Mean inverse distances in the exact ground state of masses 5, 1 and ∞ and charges −1, −1 and 4

In the 3D continuum (ħ = 1), three particles with masses 5, 1 and ∞ and charges −1, −1 and 4 have
H = p₁²/10 + p₂²/2 + 1/r₁₂ − 4/r₁₃ − 4/r₂₃.
E is the bottom of the spectrum, with particle 3 fixed. Bound ⟨1/r₁₂⟩ and ⟨1/r₂₃⟩ in the ground state.

Final and intermediate bounds are rounded outwards (lower ones down, upper ones up), with their coefficients rounded in the safe direction. Percentages come from the printed numbers.

1. A trial state. Any state's mean energy bounds E from above. Put r₁₂ = x + y, r₁₃ = x + z, r₂₃ = y + z, with volume r₁₂r₁₃r₂₃ dx dy dz. For the weight exp(−αx − βy − γz), let Π = αβγ. In units of 1/Π³, the overlap (the integral of 1) is 2(α + β + γ)(αβ + αγ + βγ) − 4Π, and the integral of 1/r₁₂ is 2α²β² + (α + β + γ)Π. By parts, ψ = e^(−F) has ⟨p²⟩ = ⟨∇²F⟩/2. Take ψ = exp(−3r₁₃ − r₂₃/2).
ψ² has (α, β, γ) = (6, 1, 7), Π = 42 and overlap 2·14·55 − 4·42 = 1372. 1/r₁₂ gives 2·6² + 588 = 660, 1/r₁₃ gives 2·42² + 588 = 4116 and 1/r₂₃ gives 2·7² + 588 = 686.
Then p₁² gives 3·4116 = 12348 and p₂² gives (1/2)·686 = 343. The kinetic energy is 0.1·12348 + (1/2)·343 = 1406.3 and the net attraction is −660 + 4·4116 + 4·686 = 18548.
Multiplying the exponents by λ gives ⟨H⟩ ≤ 1.025λ² − 13.5189λ. At λ ≈ 6.595, E ≤ −13.5189²/(4·1.025) ≤ −44.575. That's below the threshold −40, so a ground state exists.

2. Bazley's bound. Without 1/r₁₂ the ground state is exp(−20r₁₃ − 4r₂₃), at −40 − 8 = −48, and the next level is 6 higher. The bare ground state has ⟨r₁₂⟩ = 3/40 + 3/8 − (3·20² + 7·20·4 + 3·4²)/(2·24³) ≤ 0.3847, so by Cauchy–Schwarz 1/r₁₂ is at least 1/0.3847 times its projector. That lifts this one state and leaves the next level where it is.
E ≥ −48 + min(1/0.3847, 6) ≥ −45.401.

3. Varying the repulsion. The ground state is a trial state for H + s/r₁₂, so a lower bound L on that gives s⟨1/r₁₂⟩ ≥ L + 44.575.
s = −1: L = −48, so ⟨1/r₁₂⟩ ≤ 3.43.
s = −0.5: L = −48 + min((1/2)/0.3847, 6) ≥ −46.701, so ⟨1/r₁₂⟩ ≤ 4.26.
s = 0.6: L = −48 + min(1.6/0.3847, 6) ≥ −43.841, so ⟨1/r₁₂⟩ ≥ 1.22.
s = 1.3: L = −48 + min(2.3/0.3847, 6) ≥ −42.022, so ⟨1/r₁₂⟩ ≥ 1.96.
s = 2.4: L = −48 + min(3.4/0.3847, 6) = −42, so ⟨1/r₁₂⟩ ≥ 1.07.

4. Varying particle 2's attraction. The same works for H + s/r₂₃. For 1s exponents a and b, ⟨r₁₂⟩ = 3/(2a) + 3/(2b) − (3a² + 7ab + 3b²)/(2(a + b)³).
s = −3: the exponent becomes 7 and ⟨r₁₂⟩ ≤ 0.2302; L = −40 − 7²/2 + min(1/0.2302, 18.375) ≥ −60.156, so ⟨1/r₂₃⟩ ≤ 5.20.
s = −1: the exponent becomes 5 and ⟨r₁₂⟩ ≤ 0.3118; L = −40 − 5²/2 + min(1/0.3118, 9.375) ≥ −49.293, so ⟨1/r₂₃⟩ ≤ 4.72.
s = 1: the exponent becomes 3 and ⟨r₁₂⟩ ≤ 0.5074; L = −40 − 3²/2 + min(1/0.5074, 3.375) ≥ −42.530, so ⟨1/r₂₃⟩ ≥ 2.04.

5. The virial theorem. The kinetic energy is T = −E ≥ 44.575, and dilating the bare bound −48 limits the attraction to 2√(48T). The repulsion is the attraction less 2T, and that limit falls for T > 12, so ⟨1/r₁₂⟩ ≤ 2(√(48·44.575) − 44.575) ≤ 3.37.

Result: 1.96 ≤ ⟨1/r₁₂⟩ ≤ 3.37 and 2.04 ≤ ⟨1/r₂₃⟩ ≤ 4.72. The trial state has 3.17 and 3.30, and the widths are 44.5% and 81.2% of those, against 1.9% for the energy. A large basis gives 2.97 and 3.10 (uncertified).

Second case. Three particles with masses 5, 1 and ∞ and charges −1/2, −1 and 4 have
H = p₁²/10 + p₂²/2 + 1/(2r₁₂) − 2/r₁₃ − 4/r₂₃.

1. A trial state. Take ψ = exp(−4r₁₃ − 3r₂₃/2).
ψ² has (α, β, γ) = (8, 3, 11), Π = 264 and overlap 2·22·145 − 4·264 = 5324. 1/r₁₂ gives 2·24² + 5808 = 6960, 1/r₁₃ gives 2·88² + 5808 = 21296 and 1/r₂₃ gives 2·33² + 5808 = 7986.
Then p₁² gives 4·21296 = 85184 and p₂² gives (3/2)·7986 = 11979. The kinetic energy is 0.1·85184 + (1/2)·11979 = 14507.9 and the net attraction is −(1/2)·6960 + 2·21296 + 4·7986 = 71056.
Multiplying the exponents by λ gives ⟨H⟩ ≤ 2.725λ² − 13.3463λ. At λ ≈ 2.449, E ≤ −13.3463²/(4·2.725) ≤ −16.341. That's below the threshold −10, so a ground state exists.

2. Bazley's bound. Without 1/(2r₁₂) the ground state is exp(−10r₁₃ − 4r₂₃), at −10 − 8 = −18, and the next level is 6 higher. The bare ground state has ⟨r₁₂⟩ = 3/20 + 3/8 − (3·10² + 7·10·4 + 3·4²)/(2·14³) ≤ 0.4106, so by Cauchy–Schwarz 1/(2r₁₂) is at least (1/2)/0.4106 times its projector.
E ≥ −18 + min((1/2)/0.4106, 6) ≥ −16.783.

3. Varying the repulsion. The ground state is a trial state for H + s/r₁₂, so a lower bound L on that gives s⟨1/r₁₂⟩ ≥ L + 16.341.
s = −0.5: L = −18, so ⟨1/r₁₂⟩ ≤ 3.32.
s = −0.25: L = −18 + min((1/4)/0.4106, 6) ≥ −17.392, so ⟨1/r₁₂⟩ ≤ 4.21.
s = 0.9: L = −18 + min(1.4/0.4106, 6) ≥ −14.591, so ⟨1/r₁₂⟩ ≥ 1.94.
s = 1.9: L = −18 + min(2.4/0.4106, 6) ≥ −12.155, so ⟨1/r₁₂⟩ ≥ 2.20.
s = 3.1: L = −18 + min(3.6/0.4106, 6) = −12, so ⟨1/r₁₂⟩ ≥ 1.40.

4. Varying particle 2's attraction. The same works for H + s/r₂₃.
s = −2: the exponent becomes 6 and ⟨r₁₂⟩ ≤ 0.2990; L = −10 − 6²/2 + min((1/2)/0.2990, 7.5) ≥ −26.328, so ⟨1/r₂₃⟩ ≤ 5.00.
s = −0.9: the exponent becomes 4.9 and ⟨r₁₂⟩ ≤ 0.3481; L = −10 − 4.9²/2 + min((1/2)/0.3481, 7.5) ≥ −20.569, so ⟨1/r₂₃⟩ ≤ 4.70.
s = 0.9: the exponent becomes 3.1 and ⟨r₁₂⟩ ≤ 0.5125; L = −10 − 3.1²/2 + min((1/2)/0.5125, 3.60375) ≥ −13.830, so ⟨1/r₂₃⟩ ≥ 2.79.
s = 2: the exponent becomes 2 and ⟨r₁₂⟩ ≤ 0.7693; L = −10 − 2²/2 + min((1/2)/0.7693, 1.5) ≥ −11.351, so ⟨1/r₂₃⟩ ≥ 2.49.

5. The virial theorem. The kinetic energy is T = −E ≥ 16.341, and dilating the bare bound −18 limits the attraction to 2√(18T). The repulsion is the attraction less 2T, and that limit falls for T > 9/2, so ⟨1/r₁₂⟩ ≤ 2(√(18·16.341) − 16.341)/(1/2) ≤ 3.24.

Result: 2.20 ≤ ⟨1/r₁₂⟩ ≤ 3.24 and 2.79 ≤ ⟨1/r₂₃⟩ ≤ 4.70. The trial state has 3.20 and 3.67, and the widths are 32.5% and 52.0% of those, against 2.7% for the energy. A large basis gives 3.13 and 3.65 (uncertified).